The scattering length of the tail 1/r⁴ − 1/r¹² outside a hard core in the s wave, bounded by its Born series

In the continuum in three dimensions, H = −∇² + g v(r) (ħ = 1, mass ½), with v(r) = 1/r⁴ − 1/r¹² outside a hard core at r = 1, where the wavefunction vanishes. At zero energy and ℓ = 0 the radial function R approaches 1 − a/r. How tightly do N Born terms confine a at g = 60 and g = −6.1, and what changes with v divided by r²?

Bounds are rounded outwards (lower ones down, upper ones up), as is the limit on the eigenvalues x, but coefficients in formulas go to the nearest. Percentages, except shares of μ, come from the printed numbers.

Expand r R = Σ(−g)ⁿfₙ from the free solution f₀ = r − 1. Later orders are bounded and solve −fₙ₊₁″ = v fₙ with fₙ₊₁(1) = 0. Then a = 1 + m₀g − m₁g² + m₂g³ − …, with mₙ = fₙ₊₁(∞).

v f₀ = 1/r³ − 1/r⁴ − 1/r¹¹ + 1/r¹²
f₁ = 164/495 − 1/(2r) + 1/(6r²) + 1/(90r⁹) − 1/(110r¹⁰)
m₀ = 164/495 ≈ 0.3313131
v f₁ = 164/(495r⁴) − 1/(2r⁵) + 1/(6r⁶) − 164/(495r¹²) + 23/(45r¹³) − 29/(165r¹⁴) − 1/(90r²¹) + 1/(110r²²)
f₂ = 1017292/47072025 − 82/(1485r²) + 1/(24r³) − 1/(120r⁴) + 82/(27225r¹⁰) − 23/(5940r¹¹) + 29/(25740r¹²) + 1/(34200r¹⁹) − 1/(46200r²⁰)
m₁ = 1017292/47072025 ≈ 0.02161139
m₂ ≈ 0.002002067, m₃ ≈ 0.0001943244, m₄ ≈ 0.00001903764, m₅ ≈ 1.868962×10⁻⁶, m₆ ≈ 1.835684×10⁻⁷

These are moments of a positive measure μ on the eigenvalues x of the Birman–Schwinger kernel K = √v (−∇²)⁻¹ √v, and a − 1 = ∫ g dμ/(1 + gx). Here Tr K = 26/165 ≈ 0.15758 and Tr K² = 1028/99099 ≈ 0.010373, which exceeds each x², so 0 < x < 1/9.8. For g > −9.8, Jensen's inequality for dμ shows that 1 + (164g/495)/(1 + 6203g/95095) is below a for repulsion and above it for attraction. For x dμ it gives a ≤ 1 + 164g/495 − 0.0216114g²/(1 + 0.0926394g). For (1 − 9.8x)dμ, whose mean is (m₁ − 9.8m₂)/(m₀ − 9.8m₁) ≈ 0.0166592, it gives a ≥ 1 + 0.142842g/(1 + 0.0166592g) + 0.188471g/(1 + 5g/49). With m₀m₂ − m₁² ≈ 0.00019626, m₀m₃ − m₁m₂ ≈ 0.000021115 and m₁m₃ − m₂² ≈ 1.9135×10⁻⁷, the two-point Gauss rule sharpens the first formula to 1 + (164g/495 + 0.0140334g²)/(1 + 0.107586g + 0.000974975g²). Decimals are shown rounded, while these formulas, the Born sums and the bounds use unrounded ones. The tables use such rules for N moments, fixing nodes at the ends of the range as needed (Radau, Lobatto), and gaps are relative to a − 1 as found by direct integration.

At g = 60 the series diverges, its radius being below m₀/m₁ ≈ 15.33:
N | Born sum | lower | upper | gap
1 | 20.88 | 3.79 | 20.9 | 254%
2 | −56.92 | 5.04 | 9.96 | 73%
3 | 375.5 | 6.87 | 9.02 | 32%
4 | −2143 | 7.42 | 8.40 | 15%
5 | 12660 | 7.50 | 7.822 | 4.8%
6 | −74540 | 7.732 | 7.806 | 1.1%
7 | 439300 | 7.734 | 7.7481 | 0.21%
Direct integration (uncertified) gives 7.7459, so the upper bound has 67% of the slack at N = 4.

At g = −6.1 the sector has no bound state, since 6.1 < 9.8:
N | Born sum | lower | upper | gap
1 | −1.021 | −4.36 | −1.02 | 85%
2 | −1.825 | −3.16 | −2.35 | 21%
3 | −2.280 | −3.015 | −2.870 | 3.7%
4 | −2.549 | −2.977 | −2.9442 | 0.83%
5 | −2.709 | −2.9552 | −2.94945 | 0.15%
6 | −2.806 | −2.95002 | −2.9496794 | 0.0086%
Direct integration (uncertified) gives −2.9496866, so the four-term sum misses by 10% and the Gauss rule by 0.14%.

With v divided by r²:
v f₀ = 1/r⁵ − 1/r⁶ − 1/r¹³ + 1/r¹⁴
f₁ = 23/715 − 1/(12r³) + 1/(20r⁴) + 1/(132r¹¹) − 1/(156r¹²)
m₀ = 23/715 ≈ 0.03216783
v f₁ = 23/(715r⁶) − 1/(12r⁹) + 1/(20r¹⁰) − 23/(715r¹⁴) + 1/(11r¹⁷) − 11/(195r¹⁸) − 1/(132r²⁵) + 1/(156r²⁶)
f₂ = 323419/416297700 − 23/(14300r⁴) + 1/(672r⁷) − 1/(1440r⁸) + 23/(111540r¹²) − 1/(2640r¹⁵) + 11/(53040r¹⁶) + 1/(72864r²³) − 1/(93600r²⁴)
m₁ = 323419/416297700 ≈ 0.0007768936
m₂ ≈ 0.00002215747, m₃ ≈ 6.463561×10⁻⁷
Now Tr K = 17/390 ≈ 0.043590 and Tr K² = 2339/2585700 ≈ 0.00090459, so 0 < x < 1/33. For g > −33, 1 + 0.00849114g/(1 + 0.00699764g) + 0.0236767g/(1 + g/33) ≤ a ≤ 1 + 23g/715 − 0.000776894g²/(1 + 0.0285206g). At g = 60 that is 1.862 ≤ a ≤ 1.899, around the integrated 1.8793, a gap of 4.2% instead of 32%. The Gauss rule 1 + (23g/715 + 0.000277124g²)/(1 + 0.0327662g + 0.000102536g²) gives a ≥ 1.8778. Numerically, the largest x is 1/34.11 instead of 1/10.18, and its share of μ 80% instead of 62%.